Proving the ground-state spin of a seven-site cluster with nine bonds as a site energy varies

The seven sites have one orbital each, and the nine bonds are 1–2–3–4–5, 6–7, 1–4, 2–5, 2–7 and 4–6. The Hamiltonian is H = −t Σ hᵢⱼ + U Σ nᵢ↑nᵢ↓, where hᵢⱼ = Σσ (c†ᵢσ cⱼσ + h.c.) hops along a bond. Here t = 1 and U = 4, so energies are in units of t.

Let H(λ) be this Hamiltonian with the energy of sites 6 and 7 raised by λ. E(S) is the finite model's lowest energy with seven electrons and total spin S. Which spin is lowest at each point of 0.5 ≤ λ ≤ 6?

Lower bounds are rounded down, intervals where the spin is proved are rounded inwards, and those that contain a crossing outwards. Percentages come from the printed intervals.

Values on a grid prove nothing in between, but each E is a minimum of functions linear in λ, and so is concave. It therefore lies above the chord through any two lower bounds, between their points, and below the straight line ⟨H(λ)⟩ of any one trial state, whose slope is that state's occupation of the shifted sites. The lower bounds below come from verified Cholesky factorizations (the numbers of multiplets are 784 for S = 1/2 and 392 for S = 3/2; 1.4 s in all), and the lines from the lowest state at each point, rounded upwards.

λ | E(1/2) ≥ | line above E(1/2) | E(3/2) ≥ | line above E(3/2) | other spins ≥
0.5 | −3.0369 | −4.0392 + 2.0049λ | −2.8475 | −3.786 + 1.8772λ | −1.6731
1.5 | −1.0566 | −3.9877 + 1.9542λ | −1.0566 | −3.5978 + 1.6943λ | 0.3233
2 | −0.0873 | −3.9303 + 1.9216λ | −0.2377 | −3.3954 + 1.579λ | 1.3084
3 | 1.5545 | −2.435 + 1.3299λ | 1.2166 | −2.7735 + 1.3301λ | 2.9269
4 | 2.5245 | −0.1612 + 0.6715λ | 2.4312 | −1.9809 + 1.1031λ | 4.1096
4.2 | 2.6488 | 0.2382 + 0.574λ | 2.6474 | −1.799 + 1.0587λ | 4.3346
4.4 | 2.7550 | 0.5939 + 0.4912λ | 2.8546 | −1.6028 + 1.0131λ | 4.5571
6 | 3.2354 | 2.1406 + 0.1825λ | 4.1283 | 0.8024 + 0.5544λ | 6.2760

The lines above E(1/2) from λ = 4.4 and 6 meet at λ ≈ 5.0104, at a height of 3.0550. The nearest rival chord, under E(3/2), is at 3.3405 there and clears both ends too, so S = 1/2 on that whole interval. Between λ = 0.5 and 1.5, the chord under E(3/2) minus the line −4.0392 + 2.0049λ above E(1/2) goes from 0.18925 to −0.02475, which gives S = 1/2 from 0.5 up to 1.384. Between λ = 3 and 4, the chord under E(1/2) minus the line −2.7735 + 1.3301λ above E(3/2) goes from 0.3377 to −0.0224, which gives S = 3/2 from 3 up to 3.937. The points were chosen one at a time, each near the middle of a long stretch that was still open. Using every interval's chords and the lines from its two ends, they decide this much:

point added | proved | share of the range left open
0.5 and 6 | S = 1/2 on (0.5, 0.75) and (5.18, 6) | 81%
4 | S = 1/2 on (0.5, 0.88) and (4.53, 6); S = 3/2 on (3.81, 4.12) | 61%
2 | S = 1/2 on (0.5, 1.21) and (4.53, 6); S = 3/2 on (1.62, 2.54) and (3.55, 4.12) | 33%
3 | S = 1/2 on (0.5, 1.21) and (4.53, 6); S = 3/2 on (1.62, 4.12) | 15%
4.4 | S = 1/2 on (0.5, 1.21) and (4.23, 6); S = 3/2 on (1.62, 4.17) | 8.5%
1.5 | S = 1/2 on (0.5, 1.498) and (4.225, 6); S = 3/2 on (1.502, 4.176) | 0.96%
4.2 | S = 1/2 on (0.5, 1.4987) and (4.2035, 6); S = 3/2 on (1.5011, 4.2023) | 0.065%

The doublet and the quartet cross somewhere in 1.4987 ≤ λ ≤ 1.5011. At λ = 1.5 their lines' slopes are 1.9542 and 1.6943, so raising λ favours the quartet. The quartet and the doublet cross somewhere in 4.2023 ≤ λ ≤ 4.2035. At λ = 4.2 their lines' slopes are 1.0587 and 0.574, so raising λ favours the doublet.